Temple's inequality for an octic potential in two dimensions

(a) A particle in two dimensions has H = −∇² + V with V = r⁸ (ħ²/2m = 1). E₀ is its lowest energy. Enclose E₀ from the mean and variance of H in simple states, with a proved bound on the next level.
(b) E₀ is its lowest energy with angular momentum ℓ = 2. The rest is as in (a).
(c) E₀ is its lowest energy with angular momentum ℓ = 3. The rest is as in (a).

Bounds are rounded outwards (lower ones down, upper ones up), and energy variances are rounded up. Gaps and percentages come from the rounded numbers as printed.

(a) The ground state has no node, so work among radial states. Here ∇²ψ = ψ″ + ψ′/r, with weight r.

Let E₁ be the next level in this sector. The harmonic potential V₀ = 9r² has levels eₙ = 3(4n + 2). Since
  V − V₀ + 177/20 = r⁸ − 9r² + 177/20 = (r⁴ − 7/4)² + (7/2)(r² − 9/7)² + 1/560 ≥ 0
min–max gives E₁ ≥ 18 − 177/20 = 183/20.

If E₁ ≥ ρ, then (H − E₀)(H − ρ) ≥ 0, so a state of mean energy η < ρ and variance σ² gives Temple's bounds η − σ²/(ρ − η) ≤ E₀ ≤ η. Take ρ = 183/20.

For ψ = φ = e^(−3r²/2), (H − 6)ψ = (r⁸ − 9r²)φ. Averaging over the normalized φ², ⟨rⁿ⁺²⟩/⟨rⁿ⟩ = (n + 2)/6, so ⟨r²⟩ = 1/3, ⟨r⁴⟩ = 2/9, ⟨r⁸⟩ = 8/27, ⟨r¹⁰⟩ = 40/81 and ⟨r¹⁶⟩ = 4480/729. Then
  (ψ, (H − 6)ψ) = ⟨r⁸ − 9r²⟩ = 8/27 − 3 = −73/27
  ‖(H − 6)ψ‖² = ⟨r¹⁶ − 18r¹⁰ + 81r⁴⟩ = 4480/729 − 80/9 + 18 = 11122/729
so η = 6 − 73/27 = 89/27 and σ² = 11122/729 − (73/27)² = 1931/243. Thus E₀ ≥ 89/27 − (1931/243)/(183/20 − 89/27) > 1.93.

For ψ = (1 + r²)φ with φ = e^(−2r²), (H − 3)ψ = (r¹⁰ + r⁸ − 16r⁴ + 5r² + 1)φ. Averaging over the normalized φ², ⟨rⁿ⁺²⟩/⟨rⁿ⟩ = (n + 2)/8, so ⟨r²⟩ = 1/4, ⟨r⁴⟩ = 1/8, ⟨r⁶⟩ = 3/32, ⟨r⁸⟩ = 3/32, ⟨r¹⁰⟩ = 15/128, ⟨r¹²⟩ = 45/256, ⟨r¹⁴⟩ = 315/1024, ⟨r¹⁶⟩ = 315/512, ⟨r¹⁸⟩ = 2835/2048 and ⟨r²⁰⟩ = 14175/4096. Then
  ‖ψ‖² = ⟨r⁴ + 2r² + 1⟩ = 1/8 + 1/2 + 1 = 13/8
  (ψ, (H − 3)ψ) = ⟨r¹² + 2r¹⁰ + r⁸ − 16r⁶ − 11r⁴ + 6r² + 1⟩ = 45/256 + 15/64 + 3/32 − 3/2 − 11/8 + 3/2 + 1 = 33/256
  ‖(H − 3)ψ‖² = ⟨r²⁰ + 2r¹⁸ + r¹⁶ − 32r¹⁴ − 22r¹² + 12r¹⁰ + 258r⁸ − 160r⁶ − 7r⁴ + 10r² + 1⟩ = 14175/4096 + 2835/1024 + 315/512 − 315/32 − 495/128 + 45/32 + 387/16 − 15 − 7/8 + 5/2 + 1 = 26019/4096
so η = 3 + (33/256)/(13/8) = 1281/416 and σ² = (26019/4096)/(13/8) − (33/416)² < 3.91. Thus E₀ ≥ 1281/416 − 3.91/(183/20 − 1281/416) > 2.43.

So 2.43 ≤ E₀ ≤ 3.08, a gap of 23% of the zero-point energy. Numerically (uncertified) E₀ ≈ 2.829. On the same scale the lower bounds 1.93 and 2.43 miss it by 32% and 14%, and the upper bounds 3.30 and 3.08 by 17% and 8.9%. By Eckart's inequality the last state has a squared overlap of at least (ρ − η)/(ρ − E₀) ≥ (12627/2080)/(183/20 − 2.43) ≥ 0.903 with the true one.

(b) Writing ψ = r²e^(2iθ)f(r) makes f a radial function in 6 dimensions, with ∇²f = f″ + 5f′/r and weight r⁵.

The harmonic potential V₀ = 9r² has levels eₙ = 3(4n + 6). Since
  V − V₀ + 9 = r⁸ − 9r² + 9 = (r⁴ − 17/10)² + (17/5)(r² − 45/34)² + 131/850 ≥ 0
min–max gives E₁ ≥ 30 − 9 = 21.

Take ρ = 21.

For f = φ = e^(−2r²), (H − 24)f = (r⁸ − 16r²)φ. Averaging over the normalized φ², ⟨rⁿ⁺²⟩/⟨rⁿ⟩ = (n + 6)/8, so ⟨r²⟩ = 3/4, ⟨r⁴⟩ = 3/4, ⟨r⁸⟩ = 45/32, ⟨r¹⁰⟩ = 315/128 and ⟨r¹⁶⟩ = 14175/512. Then
  (f, (H − 24)f) = ⟨r⁸ − 16r²⟩ = 45/32 − 12 = −339/32
  ‖(H − 24)f‖² = ⟨r¹⁶ − 32r¹⁰ + 256r⁴⟩ = 14175/512 − 315/4 + 192 = 72159/512
so η = 24 − 339/32 = 429/32 and σ² = 72159/512 − (339/32)² < 28.8. Thus E₀ ≥ 429/32 − 28.8/(21 − 429/32) = 41531/4320 > 9.6.

So 9.6 ≤ E₀ ≤ 13.5, a gap of 32% of the height above the bottom of the well. Numerically (uncertified) E₀ ≈ 12.19. On the same scale the lower bound misses it by 21%, and the upper by 11%. By Eckart's inequality this state has a squared overlap of at least (ρ − η)/(ρ − E₀) ≥ (243/32)/(21 − 9.6) ≥ 0.66 with the true one.

(c) Writing ψ = r³e^(3iθ)f(r) makes f a radial function in 8 dimensions, with ∇²f = f″ + 7f′/r and weight r⁷.

The harmonic potential V₀ = 16r² has levels eₙ = 4(4n + 8). Since
  V − V₀ + 286/15 = r⁸ − 16r² + 286/15 = (r⁴ − 5/2)² + 5(r² − 8/5)² + 1/60 ≥ 0
min–max gives E₁ ≥ 48 − 286/15 = 434/15.

Take ρ = 434/15.

For f = φ = e^(−2r²), (H − 32)f = (r⁸ − 16r²)φ. Averaging over the normalized φ², ⟨rⁿ⁺²⟩/⟨rⁿ⟩ = (n + 8)/8, so ⟨r²⟩ = 1, ⟨r⁴⟩ = 5/4, ⟨r⁸⟩ = 105/32, ⟨r¹⁰⟩ = 105/16 and ⟨r¹⁶⟩ = 51975/512. Then
  (f, (H − 32)f) = ⟨r⁸ − 16r²⟩ = 105/32 − 16 = −407/32
  ‖(H − 32)f‖² = ⟨r¹⁶ − 32r¹⁰ + 256r⁴⟩ = 51975/512 − 210 + 320 = 108295/512
so η = 32 − 407/32 = 617/32 and σ² = 108295/512 − (407/32)² < 49.8. Thus E₀ ≥ 617/32 − 49.8/(434/15 − 617/32) > 14.1.

So 14.1 ≤ E₀ ≤ 19.3, a gap of 28% of the height above the bottom of the well. Numerically (uncertified) E₀ ≈ 18.36. On the same scale the lower bound misses it by 23%, and the upper by 5.1%. By Eckart's inequality this state has a squared overlap of at least (ρ − η)/(ρ − E₀) ≥ (4633/480)/(434/15 − 14.1) ≥ 0.65 with the true one.